Handy–Bessis bounds for the potential 0.5/r⁴ − 2/r + r⁴ (three dimensions, ℓ = 0)

A particle in three dimensions has H = ½p² + V(r), with V = 0.5/r⁴ − 2/r + r⁴ and ħ = m = 1. Its angular momentum is ℓ = 0. Bound the lowest level of this sector, E₀.

Bounds, including derived ones, are rounded outwards (lower ones down, upper ones up). Widths come from the printed numbers.

The reduced radial function u obeys −0.5u″ + Uu = Eu, with U = V, and vanishes at the origin faster than any power. The lowest state has no node, so μₜ = ∫rᵗu dr are the moments of a positive measure. For a test function h, (H − E)h = R with
  R = −0.5h″ + (r⁴ − 2r⁻¹ + 0.5r⁻⁴ − E)h.
At E = E₀, ∫Ru dr = 0. Taking h = rᵗ for any integer t gives
  μₜ₊₄ − Eμₜ − 2μₜ₋₁ − 0.5t(t − 1)μₜ₋₂ + 0.5μₜ₋₄ = 0
With μ₀ = 1, in terms of E, μ₁, μ₋₁, μ₂, μ₋₂, μ₃, μ₋₃ and μ₄,
  μ₋₄ = 2E + 4μ₋₁ − 2μ₄
  μ₋₅ = 2Eμ₋₁ + 4μ₋₂ − 2μ₃ + 2μ₋₃
  μ₅ = 2 + Eμ₁ − 0.5μ₋₃
  μ₋₆ = 12E + 24μ₋₁ − 2μ₂ + 2Eμ₋₂ + 4μ₋₃ − 12μ₄

Their Hankel matrix must be positive, also when weighted by r. Where that fails, some h has R > 0, which the integral above forbids at E₀. At E = 0.5,
  h = 300r² − 1700r + 2980 − 1530r⁻¹ + 340r⁻² − 30r⁻³ + r⁻⁴
  h″ = 600 − 3060r⁻³ + 2040r⁻⁴ − 360r⁻⁵ + 20r⁻⁶
  R = 300r⁶ − 1700r⁵ + 2980r⁴ − 1530r³ + 190r² + 220r + 1611 − 5195r⁻¹ + 3040r⁻² + 15r⁻³ + 529.5r⁻⁴ − 587r⁻⁵ + 160r⁻⁶ − 15r⁻⁷ + 0.5r⁻⁸
R is positive for r > 0, with minimum 15 at r ≈ 0.972. As h > 0 too, the local energy E + R/h exceeds E, and E₀ > 0.5 (Barta).
At E = 8,
  h = 100r³ − 1200r² + 5070r − 8630 + 5950r⁻¹ − 2000r⁻² + 350r⁻³ − 30r⁻⁴ + r⁻⁵
  h″ = 600r − 2400 + 11900r⁻³ − 12000r⁻⁴ + 4200r⁻⁵ − 600r⁻⁶ + 30r⁻⁷
  R = 100r⁷ − 1200r⁶ + 5070r⁵ − 8630r⁴ + 5150r³ + 7400r² − 38110r + 60070 − 30289r⁻¹ + 3500r⁻² − 2215r⁻³ + 1225r⁻⁴ + 927r⁻⁵ − 702r⁻⁶ + 160r⁻⁷ − 15r⁻⁸ + 0.5r⁻⁹
R is positive for r > 0, with minimum 13 at r ≈ 1.82. Here h changes sign at r ≈ 0.382 and 1.94. Kept only where h < 0, so that hR < 0, the test function is a trial state of energy below E, so E₀ < 8.
The table has the best bounds found as more moments are used, each with an exactly checked h. Diagonalization guides the search for E. The interval's width is relative to the first excitation energy in this sector, E₁ − E₀ ≈ 6.56.

moments | matrix size | E₀ | width | seconds
r⁻⁵ to r³ | 5 | ≥ −2.6 | — | 0.02
r⁻⁶ to r⁴ | 6 | ≥ −0.3 | — | 0.03
r⁻⁷ to r⁵ | 7 | ≥ −0.3 | — | 0.04
r⁻⁸ to r⁶ | 8 | [1.0, 133.3] | 20 | 0.08
r⁻⁹ to r⁷ | 9 | [1.9, 6.6] | 0.72 | 0.06
r⁻¹¹ to r⁹ | 11 | [2.23, 2.64] | 0.063 | 0.09
r⁻¹³ to r¹¹ | 13 | [2.406, 2.456] | 0.0076 | 0.1
r⁻¹⁵ to r¹³ | 15 | [2.4306, 2.439] | 0.0013 | 0.2
r⁻¹⁷ to r¹⁵ | 17 | [2.4318, 2.43323] | 2.2×10⁻⁴ | 0.4
r⁻²¹ to r¹⁹ | 21 | [2.432941, 2.432975] | 5.2×10⁻⁶ | 0.6

With moments from r⁻¹¹ to r⁹: without the matrix weighted by r, only E₀ ≥ 1.7 is found.

Let E* be the lowest level for ℓ = 1. With test functions h,
  R = −0.5h″ + (r⁴ − 2r⁻¹ + r⁻² + 0.5r⁻⁴ − E)h
  μₜ₊₄ − Eμₜ − 2μₜ₋₁ − 0.5(t + 1)(t − 2)μₜ₋₂ + 0.5μₜ₋₄ = 0
  μ₋₄ = 2E + 4μ₋₁ − 2μ₋₂ − 2μ₄
  μ₋₅ = 2Eμ₋₁ + 4μ₋₂ − 2μ₃
  μ₅ = 2 + Eμ₁ − μ₋₁ − 0.5μ₋₃
At E = 1.5,
  h = 300r² − 1900r + 3620 − 1870r⁻¹ + 400r⁻² − 30r⁻³ + r⁻⁴
  h″ = 600 − 3740r⁻³ + 2400r⁻⁴ − 360r⁻⁵ + 20r⁻⁶
  R = 300r⁶ − 1900r⁵ + 3620r⁴ − 1870r³ − 50r² + 2220r − 1629 − 6335r⁻¹ + 6910r⁻² − 1705r⁻³ + 1068.5r⁻⁴ − 787r⁻⁵ + 191r⁻⁶ − 15r⁻⁷ + 0.5r⁻⁸
R is positive for r > 0, with minimum 12 at r ≈ 1.03. Also h > 0, so E* > 1.5.
Moments from r⁻²¹ to r¹⁹ put E* in [3.602101, 3.602153], and E* − E₀ in [1.169126, 1.169212].